A conformal image of the disc, of degree 7 and with twofold symmetry

The region is the image of |z| < 1 under f = z + z³/3 + z⁵/10 + z⁷/28. Bound the lowest eigenvalue λ of the continuum −∇² with a hard wall.

Bounds are rounded outwards (lower ones down, upper ones up). Gaps and percentages come from the printed bounds.

Here f′ = 1 + z² + z⁴/2 + z⁶/4. As (1 − z²)f′ = 1 − z⁴/2 − z⁶/4 − z⁸/4 has a positive real part, f is close-to-convex and so one-to-one (Kaplan). Pulled back to the disc, with z = r exp(iθ), the problem is −∇²ψ = λ|f′|²ψ. The area is π(1 + 1/3 + 1/20 + 1/112) ≤ 1.39227π, so with j = 2.4048255…, Faber–Krahn gives λ ≥ j²/1.39227 ≥ 4.153. The trial state 1 − r² gives λ ≤ 1/(1/6 + 1/60 + 1/840 + 1/8064) ≤ 5.416. The torsion function solves −∇²w₁ = |f′|² term by term:

source | term of w₁ | ∫source×w₁/π
1 | (1 − r²)/4 | 0.148196
r⁴ | (1 − r⁶)/36 | 197/7560
r⁸/4 | (1 − r¹⁰)/400 | 0.002676
r¹²/16 | (1 − r¹⁴)/3136 | 0.000364
2r² × cos 2θ | (r² − r⁴)/6 × cos 2θ | 0.017039
r⁶ × cos 2θ | (r² − r⁸)/60 × cos 2θ | 11/3150
r¹⁰/4 × cos 2θ | (r² − r¹²)/560 × cos 2θ | 0.000475
r⁴ × cos 4θ | (r⁴ − r⁶)/20 × cos 4θ | 0.001057
r⁸/2 × cos 4θ | (r⁴ − r¹⁰)/168 × cos 4θ | 0.000287
r⁶/2 × cos 6θ | (r⁶ − r⁸)/56 × cos 6θ | 0.000080

The last column adds up to m₁ ≤ 0.19973. The disc with the same torsional rigidity πm₁ has a lower level (Kohler-Jobin), so λ ≥ j²/√(8m₁) ≥ 4.5750. Iterate −∇²wₙ₊₁ = |f′|²wₙ exactly, with mₙ = ∫|f′|²wₙ/π and m₀ = area/π. Then wₙ has the energy m₂ₙ₋₁/m₂ₙ, an upper bound, and the variance m₂ₙ₋₂/m₂ₙ − (m₂ₙ₋₁/m₂ₙ)². From below, Payne–Rayner's (∫ψ)² ≥ (4π/λ)∫ψ² gives λ²ⁿ⁺¹ ≥ 4/m₂ₙ, and Temple can use λ₂ ≥ 8.3, twice Faber–Krahn's bound (Krahn–Szegő).

n | m₂ₙ₋₁ | m₂ₙ | variance | Payne–Rayner | Temple | upper | Temple's gap/upper | time so far
1 | 0.1997226 | 0.03796949 | 9.00 | 4.7228 | 2.299 | 5.261 | 56% | 2 ms
2 | 0.007464161 | 0.001477673 | 0.18 | 4.8584 | 4.995 | 5.0513 | 1.1% | 10 ms
3 | 0.0002930811 | 5.816214×10⁻⁵ | 0.0142 | 4.9097 | 5.0346 | 5.03904 | 0.088% | 50 ms

The best mixtures of the first two, three and four iterates put λ in [5.010, 5.043], [5.03717, 5.03775] and [5.037712, 5.037715]. Against the last upper bound, Faber–Krahn is 18% too low, and Kohler-Jobin 9.2%.